Ground state of 27 particles with the Yukawa repulsion exp(−2r)/r in a 2D quartic trap

27 identical classical particles move in 2 dimensions, each with the energy U = ρ⁴/4 at distance ρ from the centre. Each of the 351 pairs adds v = exp(−2r)/r, with r the straight-line distance. Enclose the lowest energy E₀ over all configurations.

Bounds are rounded outwards (lower ones down, upper ones up). Gaps come from the printed bounds.

The tangent in r² at r = 1.58 gives v ≥ 0.082703 − 0.022373r² (rounded outwards). As Σ_pairs r² ≤ 27 Σρ², each particle is left with U − 0.604071ρ² ≥ −0.36491, and E₀ ≥ 19.1. A regular 27-gon at ρ = 1.45 has the distances 0.337, 0.669, 0.992, 1.302, 1.594, 1.864, 2.109, 2.326, 2.511, 2.663, 2.778, 2.856, 2.895. Unrounded, they give v = 1.515, 0.3925, 0.1387, 0.05689, 0.02591, 0.01289, 0.006977, 0.004101, 0.002622, 0.001827, 0.001390, 0.001158, 0.001056, with U = 1.10513, so E₀ ≤ 88.2.

The best of 600 numerical descents (3 mirror lines), with its particles grouped by ρ, and with distances and energies from the unrounded positions:
particles | ρ | azimuths φ (°) | nearest r | ΣU | Σv within
3 | 0.371 | 48 168 288 | 0.633 | 0.0142 | 1.2893
9 | 0.85 to 0.97 | 28 69 108 148 189 228 268 309 348 | 0.61 to 0.62 | 1.7146 | 4.9388
15 | 1.5 to 1.57 | 0 24 48 73 96 120 144 168 193 216 240 264 288 313 336 | 0.61 to 0.66 | 20.5745 | 7.9127
Pairs between rows add 5.6972 (1 with 2), 1.6742 (1 with 3), 12.0303 (2 with 3). The total, verified and rounded up, gives E₀ ≤ 55.846.

Let K(x, x′) = Σ_m K_m(ρ, ρ′) cos m(φ − φ′). If each K_m is a positive semidefinite form in a few functions of ρ, then Σ_ij K, with i = j included, is a sum of squares. Subtracting it and sharing the one-body terms among the pairs gives E₀ ≥ 351 min [v − 2K(x, x′) + W(x) + W(x′)] with W = [U − K(x, x)]/26. With functions adapted to the trial configuration above, a semidefinite program picks K at sampled positions, and the minimum is then bounded rigorously on small cells, and far out by the growth of U. Its dual, the relaxed optimum, is a pair distribution that no configuration need have. The table gives its (uncertified) particle count and mean ρ in zones cut midway between the rows above. Gaps are relative to 27a|v′(a)| = 28.5, with a = 0.617 the median nearest distance.
functions for m = 0, 1, … | relaxed optimum | lower bound | gap | seconds
4 2 2 1 1 | 2.49 at 0.47, 9.72 at 1.01, 14.79 at 1.39 | 41.3 | 51% | 4.1
5 3 3 2 2 1 1 1 | 2.26 at 0.38, 6.78 at 0.83, 17.96 at 1.42 | 50.03 | 20% | 5.0
6 5 4 4 3 3 2 2 2 1 1 1 | 1.93 at 0.28, 8.67 at 0.84, 16.4 at 1.49 | 54.67 | 4.1% | 6.0
8 7 6 6 5 5 4 4 4 3 3 2 2 2 1 1 1 1 | 3.32 at 0.4, 9.16 at 0.95, 14.52 at 1.54 | 55.693 | 0.54% | 17
11 9 9 8 8 7 7 6 6 6 5 5 4 4 4 3 3 2 2 2 2 1 1 1 | 3.11 at 0.38, 9.24 at 0.94, 14.65 at 1.54 | 55.745 | 0.35% | 36

A harmonic costs nothing on a thin ring where its own sum vanishes. On the trial's largest row, the unrounded angles give Σ_ij cos m(φ − φ′) = 0, 0, 0.03, 0, 0, 0.01, 0, 0, 0.03, 0, 0, 0.39, 0, 0 for m = 1 to 14. Most of the best kernel's gap of 0.101 is lost in passing from sampled positions to whole cells.

The number n of particles with ρ < 1.25 is 12 in the trial and 12.35 in the best kernel's relaxed optimum. Once n is fixed, pairs with two, one or no particles there can have separate minima. For n = 12 a new kernel gives 66 × 0.156424 + 180 × 0.15878 + 105 × 0.160604 ≥ 55.767. One more kernel is made for n = 0 to 11 together and one for n = 13 to 27 together (149 s in all), and each n takes the best bound from any kernel, the earlier ones included:
n | E, at least
0 to 9 | 56.122
10 | 56.001
11 | 55.877
12 | 55.767
13 | 55.783
14 | 55.835
15 to 27 | 55.887
Bounds above 55.846 rule out all but n = 12 to 14 for a ground state. In all, 55.767 ≤ E₀ ≤ 55.846, a gap of 0.28% against the tangent's 129%.